Order of two Bloch levels at k = (1/2, 1/2, 0) in a body-centred orthorhombic lattice with space group Ima2

A particle in the infinite continuum has H = −∇² + V, with

V = 0.2 C₁ + 0.1 C₂ − 0.2 C₃
C₁ = cos y cos z
C₂ = sin 2z
C₃ = sin x sin y

The coordinates are the phases bᵢ·r of the conventional cell's reciprocal basis, so ∇² = ∂x² + 1.5∂y² + 0.5∂z², with energies in units of ħ²b₁²/2m. Reciprocal vectors G = (h, j, l) have integer entries with h + j + l even, and |G|² = h² + 1.5j² + 0.5l².

At Bloch vector k = (1/2, 1/2, 0), sector A is odd under (x, y, z) → (−x, −y, z). Sector B is even under (−x, −y, z). Bound their lowest levels, E_A and E_B, and Δ = E_B − E_A.

Bounds are rounded outwards (lower ones down, upper ones up), and each term in a sum's upper bound is rounded up. Percentages and bounds on Δ come from the printed numbers.

Term by term V ≥ −(0.2×1 + 0.1×1 + 0.2×1) = −0.5, and subdividing the cell proves V ≥ v = −0.353.

Sector A has symmetrized waves of kinetic energy 0.625, 1.125, 1.125, …, of which seven are needed.

function | kinetic energy t | mean square
f₁ = sin(x/2 + y/2) | 0.625 | 1/2
f₂ = sin(x/2 − y/2) cos z | 1.125 | 1/4
f₃ = sin(3x/2 − y/2) | 2.625 | 1/2
f₄ = sin(x/2 + y/2) sin 2z | 2.625 | 1/4
f₅ = sin(x/2 − 3y/2) | 3.625 | 1/2
f₆ = sin(x/2 + 3y/2) cos z | 4.125 | 1/4
f₇ = sin(3x/2 + 3y/2) | 5.625 | 1/2

C₁f₁ = (1/2) f₂ + (1/2) f₆
C₂f₁ = f₄
C₃f₁ = (1/4) f₁ + (1/4) f₃ − (1/4) f₅ − (1/4) f₇
Vf₁ = −0.05 f₁ + 0.1 f₂ − 0.05 f₃ + 0.1 f₄ + 0.05 f₅ + 0.1 f₆ + 0.05 f₇

So f₁ has energy θ = 0.625 − 0.05 = 0.575, and squared couplings (after normalization) w₂ = 0.1²/2 = 0.005, w₃ = 0.05² = 0.0025, w₄ = 0.1²/2 = 0.005, w₅ = 0.05² = 0.0025, w₆ = 0.1²/2 = 0.005 and w₇ = 0.05² = 0.0025. Orthogonal to f₁, H ≥ t + v ≥ 1.125 − 0.353 = 0.772. By the Schur complement, any E below 0.772 with Σ w/(t + v − E) ≤ θ − E is a lower bound. At E = 0.545 the sum is 0.005/0.227 + 0.0075/1.727 + 0.0025/2.727 + 0.005/3.227 + 0.0025/4.727 ≤ 0.0221 + 0.0044 + 0.0010 + 0.0016 + 0.0006 = 0.0297, and θ − E = 0.03, so E_A ≥ 0.545. Temple's inequality, with variance Σw = 0.0225 and the second level at least 0.772, gives 0.575 − 0.0225/0.197 ≥ 0.460. V averages 0.05 in f₂, so f₁ + u f₂ has energy (0.575 + 0.1 u + 0.5875 u²)/(1 + 0.5 u²), and u = −0.16 gives E_A ≤ 0.567.

Sector B starts at t = 0.625, 1.125, 1.125, …, of which seven are needed.

function | t | mean square
g₁ = cos(x/2 + y/2) | 0.625 | 1/2
g₂ = cos(x/2 − y/2) cos z | 1.125 | 1/4
g₃ = cos(3x/2 − y/2) | 2.625 | 1/2
g₄ = cos(x/2 + y/2) sin 2z | 2.625 | 1/4
g₅ = cos(x/2 − 3y/2) | 3.625 | 1/2
g₆ = cos(x/2 + 3y/2) cos z | 4.125 | 1/4
g₇ = cos(3x/2 + 3y/2) | 5.625 | 1/2

C₁g₁ = (1/2) g₂ + (1/2) g₆
C₂g₁ = g₄
C₃g₁ = −(1/4) g₁ + (1/4) g₃ + (1/4) g₅ − (1/4) g₇
Vg₁ = 0.05 g₁ + 0.1 g₂ − 0.05 g₃ + 0.1 g₄ − 0.05 g₅ + 0.1 g₆ + 0.05 g₇

Here θ = 0.625 + 0.05 = 0.675, and w₂ = 0.1²/2 = 0.005, w₃ = 0.05² = 0.0025, w₄ = 0.1²/2 = 0.005, w₅ = 0.05² = 0.0025, w₆ = 0.1²/2 = 0.005 and w₇ = 0.05² = 0.0025. E must stay below 1.125 − 0.353 = 0.772. At E = 0.631 the sum is 0.005/0.141 + 0.0075/1.641 + 0.0025/2.641 + 0.005/3.141 + 0.0025/4.641 ≤ 0.0355 + 0.0046 + 0.0010 + 0.0016 + 0.0006 = 0.0433, and θ − E = 0.044, so E_B ≥ 0.631. Temple's inequality, with variance Σw = 0.0225, gives 0.675 − 0.0225/0.097 ≥ 0.443. V averages −0.05 in g₂, so g₁ + u g₂ has energy (0.675 + 0.1 u + 0.5375 u²)/(1 + 0.5 u²), and u = −0.24 gives E_B ≤ 0.663.

So far 0.064 ≤ Δ ≤ 0.118, which already puts A lower. Now let P project on a sector's n functions of least kinetic energy, listed above or not. Ritz's upper bound ignores the rest. Schur's lower bound keeps the couplings to them, but lowers V to −0.353 among them. Aronszajn's lowers W = V + 0.353 ≥ 0 to WP(PWP)⁻¹PW, and also bounds the second level, which Temple's inequality needs.

sector | n | Ritz (upper) | Schur | Aronszajn | Temple | (upper − best lower)/splitting | time
A | 1 | 0.575 | 0.545 | 0.547 | 0.460 | 29% | 4 ms
A | 3 | 0.5668 | 0.5593 | 0.5595 | 0.5350 | 7.6% | 4 ms
A | 8 | 0.5631 | 0.5599 | 0.5600 | 0.5447 | 3.2% | 4 ms
A | 18 | 0.560287 | 0.560271 | 0.560271 | 0.560129 | 0.017% | 5 ms
A | 41 | 0.56027250 | 0.56027204 | 0.56027204 | 0.56026352 | 0.00048% | 7 ms
B | 1 | 0.675 | 0.631 | 0.635 | 0.443 | 42% | 3 ms
B | 3 | 0.6627 | 0.6548 | 0.6549 | 0.6138 | 8.1% | 3 ms
B | 8 | 0.6590 | 0.6557 | 0.6557 | 0.6313 | 3.4% | 3 ms
B | 18 | 0.656087 | 0.656061 | 0.656061 | 0.655711 | 0.027% | 4 ms
B | 41 | 0.65606368 | 0.65606323 | 0.65606323 | 0.65605062 | 0.00047% | 6 ms

Hence 0.09579073 ≤ Δ ≤ 0.09579164, and A is lower. Among all the levels at this k (uncertified), E_A is band 1 and E_B is band 2.

First-order perturbation theory gives Δ = 0.1. Second order gives 0.575 − 0.005/0.5 − 0.0075/2 − 0.0025/3 − 0.005/3.5 − 0.0025/5 ≈ 0.55849 for A, which is provably too low, by about 1.9% of |Δ|. For B it gives 0.675 − 0.005/0.5 − 0.0075/2 − 0.0025/3 − 0.005/3.5 − 0.0025/5 ≈ 0.65849, which is provably too high, by about 2.5% of |Δ|.

Against E_A ≈ 0.560272, at n = 8 the Ritz value, 0.563015, is 0.002743 too high and the Schur bound, 0.559981, is 0.000291 too low. The omitted part of the state has mean kinetic energy 4.2 and mean potential −0.01 (uncertified), where the bound assumes −0.353. Giving every omitted function the least of their kinetic energies, 3.625, makes the Schur bound 0.559236, which multiplies its error by 3.6. Using the floor −0.5 instead makes the Schur bound 0.559839, which multiplies its error by 1.5.